Boundary terms in a cluster bound for the extended Hubbard model of poly(thieno[3,2-b]thiophene-2,5-diyl)

An infinite chain of C6H2S2 units is modelled by one π orbital on each of the sites A, B, D, E, G, L (carbon); C, F (sulfur). Each cell's bonds, with the far end's cell offset in brackets, are of six types:
  α: A–B, G–L, with t = 2.6
  β: D–E, with t = 2.6
  γ: B–D, E–G, with t = 2.2
  δ: L–A(1), with t = 2.2
  ζ: A–C, F–L, with t = 1.7
  θ: C–E, D–F, with t = 1.7
Coordination numbers are 3 for A, D, E and L, and 2 for B, C, F and G.

  H = Σ_bonds [−t T_ij + V q_i q_j] + Σ_sites (U/2) q_i²,

with T_ij = Σ_σ (c†_iσ c_jσ + h.c.) and q_i = n_i − Z_i. Here V = 2 and U = 8; Z = 1 on A, B, D, E, G and L; Z = 2 on C and F. Energies are in eV. There are n = 5/4 electrons per site, or 10 per cell, and e is the ground-state energy per site.

Take the cluster D0 E0 F0 G0 L0 A1, with sites numbered 1 to 6 in that order. Sites are named by position, so B1 is site B of cell 1. Which equalities between the means of equivalent operators raise its lower bound on e most, starting from equal weights?

Bounds are rounded outwards (lower ones down, upper ones up). Gaps and percentages come from the printed numbers.

Averaging a ground state over the lattice's symmetries keeps its energy and gives equivalent terms equal means. The equivalent sites are A ~ L, B ~ G, C ~ F and D ~ E. So if a cluster operator h has the same total coefficient, for each type of term, as one cell of H − μ Σ q_i, then 8e = ⟨h⟩, which is at least the lowest level λ of h over all sectors of particle number and Sᶻ. Each bound has its own best μ, and a cluster's means refer to a mixture of the lowest states of h with the right density. The cluster has the bonds α 45, β 12, γ 24, δ 56, ζ 35, θ 13. Equal weights give
  h = −5.2 T_45 − 2.6 T_12 − 4.4 T_24 − 2.2 T_56 − 3.4(T_13 + T_35) + 4(q_1² + q_2² + q_5² + q_6²) + 8(q_3² + q_4²) + 4(q_1 q_3 + q_2 q_4 + q_3 q_5 + q_4 q_5) + 2(q_1 q_2 + q_5 q_6) − μ[(q_1 + q_2 + q_5 + q_6) + 2(q_3 + q_4)],
and e ≥ −1.9277 at μ ≈ 2.57. The largest sector has 400 states. Some of the means that should agree are (uncertified)
  q_5² 0.395, q_6² 0.101;
  q_1² 0.326, q_2² 0.366;
  q_5 −0.017, q_6 0.032;
  q_1 0.084, q_2 −0.009.

Upper bounds come from trial states. Uncorrelated sites, filled at random so as to minimize just the on-site terms, have energy 0. A Hartree–Fock state (local spins up to 0.22, hardly any net spin) gives e ≤ −1.4503. Matrix-product states of bond dimension 16, 40 and 100 give e ≤ −1.6357, −1.6448 and −1.6452. A gap is the distance from a lower bound to −1.6452, relative to the energy 1.6452 gained over the uncorrelated sites.

If operators O₁ and O₂ are equivalent in the lattice, a multiple of O₁ − O₂ may be added to h, and the best one forces ⟨O₁⟩ = ⟨O₂⟩. We write X_ij = Σ_σ (c†_iσ c_jσ + h.c.)(n_i,−σ − ½). For the five types of operator whose means disagree most, among simple ones on up to three orbitals, imposing just the most violated relation gives
  q_5² − q_6², with mean 0.294: e ≥ −1.8431;
  q_1 − q_2, with mean 0.093: e ≥ −1.9254;
  X_12 − X_21, with mean 0.056: e ≥ −1.9272;
  q_1 q_2² − q_2 q_1², with mean 0.050: e ≥ −1.9267;
  q_6 − q_5, with mean 0.049: e ≥ −1.9261.
Each step below makes such trials and keeps the best, reoptimizing all coefficients. An arrow is a translation, and ~ another symmetry.
step | O₁ | O₂ | their sites | ⟨O₁⟩, ⟨O₂⟩ before | both after | lower bound | its rise as a share of the starting gap
1 | q_5² | q_6² | L0 ~ A1 | 0.395, 0.101 | 0.336 | −1.8431 | 30%
2 | q_6 | q_5 | A1 ~ L0 | 0.220, 0.021 | 0.076 | −1.8312 | 4.2%
3 | q_2² | q_1² | E0 ~ D0 | 0.372, 0.320 | 0.354 | −1.8275 | 1.3%
4 | q_1 | q_2 | D0 ~ E0 | 0.120, 0.026 | 0.067 | −1.8248 | 1.0%
5 | X_21 | X_12 | E0 D0 ~ D0 E0 | 0.080, 0.012 | 0.046 | −1.8210 | 1.3%
6 | X_56 | X_65 | L0 A1 ~ A1 L0 | 0.069, 0.001 | 0.041 | −1.8184 | 0.9%

Steps 5 and 6 bring in operators that h did not contain. Rounded to three decimals, the final certificate, at μ = 1.371, adds to h
  4.026(q_5² − q_6²) + 1.486(q_6 − q_5) + 1.666(q_2² − q_1²) + 1.322(q_1 − q_2) + 0.899(X_21 − X_12) + 0.606(X_56 − X_65).
With 0, 1, 2, … electrons the lowest levels are about 97.71, 61.28, 33.84, 14.19, −0.94, −10.30, −14.546, −14.546, −14.547, −10.68, −3.77, 8.73, 27.77. The proved minimum gives e ≥ −14.5467/8 ≥ −1.8184.

Optimizing the weights of H's terms imposes 4 relations and gives −1.8248. Whole families add to that:
family | more relations | lower bound | share of that gap closed
+ X_ij | 2 | −1.8184 | 3.6%
+ q_i q_j² | 2 | −1.8204 | 2.4%
+ the families on up to two orbitals together | 4 | −1.8184 | 3.6%
The single families' largest mismatches at the optimized weights are X_21 0.080 against X_12 0.012; q_2 q_1² 0.026 against q_1 q_2² −0.006.
The last row took 0.2 s from a warm start, and the six chosen relations reach 100% of its gain over their starting point.

The gap 0.1732 of the best bound splits among the terms of H by the difference of their uncertified means:
term | coefficient per site | mean in the bound | in the best trial state | part of the gap
q_i² on A and L | 1 | 0.34962 | 0.33205 | −0.018
q_i² on B and G | 1 | 0.35338 | 0.31744 | −0.036
q_i² on C and F | 1 | 0.20626 | 0.14481 | −0.061
q_i² on D and E | 1 | 0.35923 | 0.34511 | −0.014
T_ij on α bonds | −0.65 | 1.31859 | 1.49233 | −0.113
q_i q_j on α bonds | 0.5 | −0.17217 | −0.20146 | −0.015
T_ij on β bonds | −0.325 | 1.33531 | 1.41366 | −0.025
q_i q_j on β bonds | 0.25 | −0.17862 | −0.18635 | −0.002
T_ij on γ bonds | −0.55 | 1.17508 | 0.80071 | 0.206
q_i q_j on γ bonds | 0.5 | −0.15462 | −0.08643 | 0.034
T_ij on δ bonds | −0.275 | 0.87852 | 0.63477 | 0.067
q_i q_j on δ bonds | 0.25 | −0.09724 | −0.06428 | 0.008
T_ij on ζ bonds | −0.425 | 0.62646 | 0.57127 | 0.023
q_i q_j on ζ bonds | 0.5 | −0.07439 | −0.05687 | 0.009
T_ij on θ bonds | −0.425 | 0.75730 | 0.55132 | 0.088
q_i q_j on θ bonds | 0.5 | −0.10039 | −0.05626 | 0.022

Result: −1.8184 ≤ e ≤ −1.6452 eV, a gap of 11%. The lower bound comes from step 6, as worked above. The best mean-field energy found, −1.4503, is too high by 0.1949 to 0.3681.